Testing the pair occupations of five fermion modes

Let pᵢ = ⟨nᵢ⟩ and pᵢⱼ = ⟨nᵢnⱼ⟩, in percent. Does any state, with any mixture of particle numbers, have these values?
  (a) p₁ = 50, p₂ = 65, p₃ = 10, p₄ = 40, p₅ = 10, p₁₂ = 30, p₁₃ = 10, p₁₄ = 20, p₁₅ = 10, p₂₃ = 10, p₂₄ = 20, p₂₅ = 10, p₃₄ = 0, p₃₅ = 10, p₄₅ = 0
  (b) p₁ = 45, p₂ = 50, p₃ = 15, p₄ = 70, p₅ = 25, p₁₂ = 45, p₁₃ = 10, p₁₄ = 30, p₁₅ = 0, p₂₃ = 15, p₂₄ = 30, p₂₅ = 0, p₃₄ = 10, p₃₅ = 0, p₄₅ = 25
  (c) p₁ = 45, p₂ = 0, p₃ = 40, p₄ = 75, p₅ = 40, p₁₂ = 0, p₁₃ = 5, p₁₄ = 30, p₁₅ = 25, p₂₃ = 0, p₂₄ = 0, p₂₅ = 0, p₃₄ = 40, p₃₅ = 15, p₄₅ = 40
  (d) p₁ = 56, p₂ = 46, p₃ = 38, p₄ = 46, p₅ = 46, p₁₂ = 24, p₁₃ = 32, p₁₄ = 14, p₁₅ = 28, p₂₃ = 20, p₂₄ = 26, p₂₅ = 18, p₃₄ = 22, p₃₅ = 22, p₄₅ = 20

(a) A two-body density matrix must obey the N-representability conditions D, G and Q. Their diagonal parts say that a pair's four outcomes have nonnegative probabilities, pᵢⱼ, pᵢ − pᵢⱼ, pⱼ − pᵢⱼ and 100 − pᵢ − pⱼ + pᵢⱼ:
modes | both | first only | second only | neither
1 2 | 30 | 20 | 35 | 15
1 3 | 10 | 40 | 0 | 50
1 4 | 20 | 30 | 20 | 30
1 5 | 10 | 40 | 0 | 50
2 3 | 10 | 55 | 0 | 35
2 4 | 20 | 45 | 20 | 15
2 5 | 10 | 55 | 0 | 35
3 4 | 0 | 10 | 40 | 50
3 5 | 10 | 0 | 0 | 90
4 5 | 0 | 40 | 10 | 50
For three modes, the unknown ⟨nᵢnⱼnₖ⟩ cancels between opposite outcomes. All three agree with probability 100 − pᵢ − pⱼ − pₖ + pᵢⱼ + pᵢₖ + pⱼₖ (the T1 condition), and i alone differs with pᵢ − pᵢⱼ − pᵢₖ + pⱼₖ (T2):
modes | agree | each alone differs
1 2 3 | 25 | 20, 35, 20
1 2 4 | 15 | 20, 35, 30
1 2 5 | 25 | 20, 35, 20
1 3 4 | 30 | 20, 20, 30
1 3 5 | 60 | 40, 0, 0
1 4 5 | 30 | 20, 30, 20
2 3 4 | 15 | 35, 20, 30
2 3 5 | 45 | 55, 0, 0
2 4 5 | 15 | 35, 30, 20
3 4 5 | 50 | 0, 50, 0

All pass, and a mixture of occupations has these values: 15% 00000, 15% 01000, 20% 01010, 20% 10010, 20% 11000, 10% 11101.

(b) For pairs:
modes | both | first only | second only | neither
1 2 | 45 | 0 | 5 | 50
1 3 | 10 | 35 | 5 | 50
1 4 | 30 | 15 | 40 | 15
1 5 | 0 | 45 | 25 | 30
2 3 | 15 | 35 | 0 | 50
2 4 | 30 | 20 | 40 | 10
2 5 | 0 | 50 | 25 | 25
3 4 | 10 | 5 | 60 | 25
3 5 | 0 | 15 | 25 | 60
4 5 | 25 | 45 | 0 | 30
For triples:
modes | agree | each alone differs
1 2 3 | 60 | 5, 0, 35
1 2 4 | 40 | 0, 5, 55
1 2 5 | 25 | 0, 5, 70
1 3 4 | 20 | 15, 25, 40
1 3 5 | 25 | 35, 5, 35
1 4 5 | 15 | 40, 15, 30
2 3 4 | 20 | 15, 20, 45
2 3 5 | 25 | 35, 0, 40
2 4 5 | 10 | 45, 15, 30
3 4 5 | 25 | 30, 35, 10

All pass, and a mixture of occupations has these values: 10% 00000, 15% 00010, 25% 00011, 5% 01100, 15% 11000, 20% 11010, 10% 11110.

(c) For pairs:
modes | both | first only | second only | neither
1 2 | 0 | 45 | 0 | 55
1 3 | 5 | 40 | 35 | 20
1 4 | 30 | 15 | 45 | 10
1 5 | 25 | 20 | 15 | 40
2 3 | 0 | 0 | 40 | 60
2 4 | 0 | 0 | 75 | 25
2 5 | 0 | 0 | 40 | 60
3 4 | 40 | 0 | 35 | 25
3 5 | 15 | 25 | 25 | 35
4 5 | 40 | 35 | 0 | 25
For triples:
modes | agree | each alone differs
1 2 3 | 20 | 40, 5, 35
1 2 4 | 10 | 15, 30, 45
1 2 5 | 40 | 20, 25, 15
1 3 4 | 15 | 50, 25, 10
1 3 5 | 20 | 30, 45, 5
1 4 5 | 35 | 30, 30, 5
2 3 4 | 25 | 40, 0, 35
2 3 5 | 35 | 15, 25, 25
2 4 5 | 25 | 40, 35, 0
3 4 5 | 40 | 25, 10, 25

All pass, and a mixture of occupations has these values: 10% 00000, 10% 00010, 20% 00110, 15% 00111, 15% 10000, 25% 10011, 5% 10110.

(d) For pairs:
modes | both | first only | second only | neither
1 2 | 24 | 32 | 22 | 22
1 3 | 32 | 24 | 6 | 38
1 4 | 14 | 42 | 32 | 12
1 5 | 28 | 28 | 18 | 26
2 3 | 20 | 26 | 18 | 36
2 4 | 26 | 20 | 20 | 34
2 5 | 18 | 28 | 28 | 26
3 4 | 22 | 16 | 24 | 38
3 5 | 22 | 16 | 24 | 38
4 5 | 20 | 26 | 26 | 28
For triples:
modes | agree | each alone differs
1 2 3 | 36 | 20, 34, 10
1 2 4 | 16 | 44, 10, 30
1 2 5 | 22 | 22, 32, 24
1 3 4 | 28 | 32, −2, 42
1 3 5 | 42 | 18, 12, 28
1 4 5 | 14 | 34, 40, 12
2 3 4 | 38 | 22, 22, 18
2 3 5 | 30 | 30, 14, 26
2 4 5 | 26 | 22, 18, 34
3 4 5 | 34 | 14, 26, 26

The negative entry for modes 1, 3 and 4 rules them out. In another form, X = n₁ − n₃ + n₄ is a whole number, so X(X − 1)/2 ≥ 0. As n² = n, its mean in percent would be
  p₃ − p₁₃ + p₁₄ − p₃₄ = 38 − 32 + 14 − 22 = −2,
so no state has these values.